Ground-state bootstrap of two planar rotors with cosine coupling

The angles φⱼ have period 2π, and nⱼ = −i ∂/∂φⱼ has no cut-off. H = 0.5n₁² + 2n₂² + V, with
  V = −2 cos φ₁ − 2 cos φ₂ + 2 cos(φ₁ − φ₂).
Bound the ground energy E₀ on both sides.

Bounds, including derived ones, are rounded outwards (lower ones down, upper ones up). Gaps and growth factors come from the printed numbers.

The ground state is invariant under (φ₁, φ₂) → (−φ₁, −φ₂). For an angle θ, write i[H, θ] = 2κm with [θ, m] = i, and V′ = i[m, V]. The stationarity of m sin tθ is the recursion 2κt⟨m cos tθ m⟩ = ⟨V′ sin tθ⟩ − ½κt³⟨cos tθ⟩. For instance, at t = 1:
  θ = φ₁: κ = 0.5, m = n₁, V′ = 2 sin φ₁ − 2 sin(φ₁ − φ₂)
    ⟨m cos θ m⟩ = 1 − 0.25⟨cos φ₁⟩ − ⟨cos φ₂⟩ − ⟨cos 2φ₁⟩ + ⟨cos(2φ₁ − φ₂)⟩
  θ = φ₁ − φ₂: κ = 2.5, m = 0.2n₁ − 0.8n₂, V′ = 0.4 sin φ₁ − 1.6 sin φ₂ − 2 sin(φ₁ − φ₂)
    ⟨m cos θ m⟩ = −0.2 + 0.16⟨cos φ₁⟩ + 0.04⟨cos φ₂⟩ − 0.25⟨cos(φ₁ − φ₂)⟩ − 0.04⟨cos(2φ₁ − φ₂)⟩ − 0.16⟨cos(φ₁ − 2φ₂)⟩ + 0.2⟨cos(2φ₁ − 2φ₂)⟩
  θ = φ₂: κ = 2, m = n₂, V′ = 2 sin φ₂ + 2 sin(φ₁ − φ₂)
    ⟨m cos θ m⟩ = 0.25 − 0.25⟨cos φ₁⟩ − 0.25⟨cos φ₂⟩ − 0.25⟨cos 2φ₂⟩ + 0.25⟨cos(φ₁ − 2φ₂)⟩

For a real periodic F, H is the local energy ε = (H exp F)/exp F plus a positive form in the operators ∂ⱼ − ∂ⱼF. Take
  F = 0.86 cos φ₁ + 0.53 cos φ₂ − 0.48 cos(φ₁ − φ₂)
  ∂₁F = −0.86 sin φ₁ + 0.48 sin(φ₁ − φ₂)
  ∂₂F = −0.53 sin φ₂ − 0.48 sin(φ₁ − φ₂)
  ε = −0.7538 − 1.0612 cos φ₁ − 0.7336 cos φ₂ + 0.1849 cos 2φ₁ + 0.8 cos(φ₁ − φ₂) + 0.2809 cos 2φ₂ − 0.2064 cos(2φ₁ − φ₂) − 0.5088 cos(φ₁ − 2φ₂) + 0.288 cos(2φ₁ − 2φ₂)
A sum of squares proves ε ≥ −1.86, so E₀ ≥ −1.86.

At level L, an operator O combines products of up to L of V's exponentials, and of up to L − 1 with one nⱼ. Every state has ⟨O†O⟩ ≥ 0, and the ground state is stationary and has ⟨O†[H, O]⟩ ≥ 0 too. The least and greatest ⟨H⟩ that they allow bound E₀, by exactly checked semidefinite duals. The gap is from the lower bound to the best trial energy, relative to the zero-point energy, E₀ − min V ≈ 1.42.

L | operators | lower, from ⟨O†O⟩ alone | lower | upper | gap | seconds
1 | 9 | −1.85 | −1.70 | none | 0.087 | 0.07
2 | 33 | −1.588 | −1.5798 | −0.93 | 0.0020 | 0.3
3 | 75 | −1.5786 | −1.576969 | −1.14 | 1.5×10⁻⁵ | 4

Trial states give E₀ ≤ −1.36 (a product state) and E₀ ≤ −1.576947 (all |nⱼ| ≤ 15). The bootstrap's upper bound can't pass about −1.31, the ground energy with n shifted by (0.5, 0.5), whose commutators are the same. With constraints left out at level 2:

restriction | lower | distance from the best trial energy grows by
no exponential multiplies an nⱼ | −1.599 | ×7.7
⟨O†[H, O]⟩ ≥ 0 only at level 1, stationarity kept | −1.5868 | ×3.5
no new operator uses φ₁ | −1.597 | ×7.0
no new operator uses φ₁ − φ₂ | −1.590 | ×4.6
no new operator uses φ₂ | −1.598 | ×7.4

The constraints bound other means too. The last two columns are uncertified.

mean of | certified at level 2, with ⟨H⟩ ≤ the trial energy | an optimum of ⟨O†O⟩ ≥ 0 at level 1 | product state
cos(φ₁ − φ₂) | [−0.102, −0.067] | −0.20 | 0.15
cos φ₁ | [0.693, 0.717] | 0.63 | 0.80
cos φ₂ | [0.183, 0.233] | 0.30 | 0.19
n₁² | [0.456, 0.493] | 0.32 | 0.57
n₁n₂ | [−0.016, 0.003] | −0.048 | 0 within 10⁻⁴
n₂² | [0.082, 0.100] | 0.13 | 0.019

O = −sin φ₁ + 0.2 sin φ₂ − 0.1 sin(φ₁ − φ₂) has zero mean, ⟨O[H, O]⟩ ≤ 0.393 and ⟨O²⟩ ≥ 0.524, so E₁ − E₀ ≤ 0.750 (diagonalization gives 0.660). The harmonic approximation min V + ½Σω, with min V ≈ −3 and ω ≈ 1.18, 2.93, gives −0.945, which is provably too high.